Testing a trial state with one node for a quartic single well

A particle on the line has H = −d²/dx² + V with V = 4x⁴ − 4x³ (ħ²/2m = 1). E₀ < E₁ < … are its levels. The state ψ = (x − 3/5)φ with φ = e^(−5(x − 1/2)²/4) has as many nodes as the eigenfunction of E₁, and mean energy C. Prove or refute the claim E₁ ≤ C.

Bounds are rounded outwards (lower ones down, upper ones up), and C is rounded towards E₁. Gaps and percentages come from the rounded numbers as printed.

The variational principle covers the trial state only if it is orthogonal to the exact lowest state. Here ψ′/φ = −5x²/2 + 11x/4 + 1/4. Averaging over the normalized φ², x is Gaussian with mean 1/2 and variance 1/5, so ⟨x⟩ = 1/2, ⟨x²⟩ = 9/20, ⟨x³⟩ = 17/40, ⟨x⁴⟩ = 193/400, ⟨x⁵⟩ = 93/160 and ⟨x⁶⟩ = 1237/1600. Then
  norm = ⟨x² − 6x/5 + 9/25⟩ = 9/20 − 3/5 + 9/25 = 21/100
  kinetic = ⟨25x⁴/4 − 55x³/4 + 101x²/16 + 11x/8 + 1/16⟩ = 193/64 − 187/32 + 909/320 + 11/16 + 1/16 = 61/80
  potential = ⟨4x⁶ − 44x⁵/5 + 156x⁴/25 − 36x³/25⟩ = 1237/400 − 1023/200 + 7527/2500 − 153/250 = 3763/10000
so C = (61/80 + 3763/10000)/(21/100) = 949/175 > 5.42.

The harmonic potential V₀ = 4x² − 5x/2 has levels eₙ = 2(2n + 1) − 25/64. Since
  V − V₀ + 25/16 = 4x⁴ − 4x³ − 4x² + 5x/2 + 25/16 = 4(x² − x/2 − 5/8)² ≥ 0
min–max gives E₁ ≥ 359/64 − 25/16 = 259/64.

A second Ritz value is always an upper bound. Take φ = e^(−5(x − 1/4)²/4) and the orthogonal χ = (x − 1/4)φ. Matrix elements are taken as (g, Hh) = ∫(g′h′ + Vgh). Averaging over the normalized φ², x is Gaussian with mean 1/4 and variance 1/5, so ⟨x⟩ = 1/4, ⟨x²⟩ = 21/80, ⟨x³⟩ = 53/320, ⟨x⁴⟩ = 1273/6400, ⟨x⁵⟩ = 933/5120 and ⟨x⁶⟩ = 25033/102400. Then
  (φ, Hφ) = ⟨4x⁴ − 4x³ + 25x²/4 − 25x/8 + 25/64⟩ = 1273/1600 − 53/80 + 105/64 − 25/32 + 25/64 = 2213/1600
  (φ, Hχ) = ⟨4x⁵ − 5x⁴ + 29x³/4 − 75x²/16 − 85x/64 + 135/256⟩ = 933/1280 − 1273/1280 + 1537/1280 − 315/256 − 85/256 + 135/256 = −1/10
  (χ, Hχ) = ⟨4x⁶ − 6x⁵ + 17x⁴/2 − 13x³/2 − 85x²/32 + 135x/64 + 729/1024⟩ = 25033/25600 − 2799/2560 + 21641/12800 − 689/640 − 357/512 + 135/256 + 729/1024 = 333/320
  ‖χ‖² = ⟨x² − x/2 + 1/16⟩ = 21/80 − 1/8 + 1/16 = 1/5
The Ritz values solve (E − 2213/1600)(E − 333/64) = 1/20, so E₀ ≤ 5269/1600 − √((191/100)² + 1/20) < 1.38 and E₁ ≤ 5269/1600 + √((191/100)² + 1/20) < 5.22. That is less than C, so the claim is true here.

So 4.04 ≤ E₁ ≤ 5.22, a gap of 31% of the spacing E₁ − E₀ (3.84). Numerically (uncertified) E₁ ≈ 5.099. On the same scale the lower bound misses it by 28%, and the upper by 3.2%.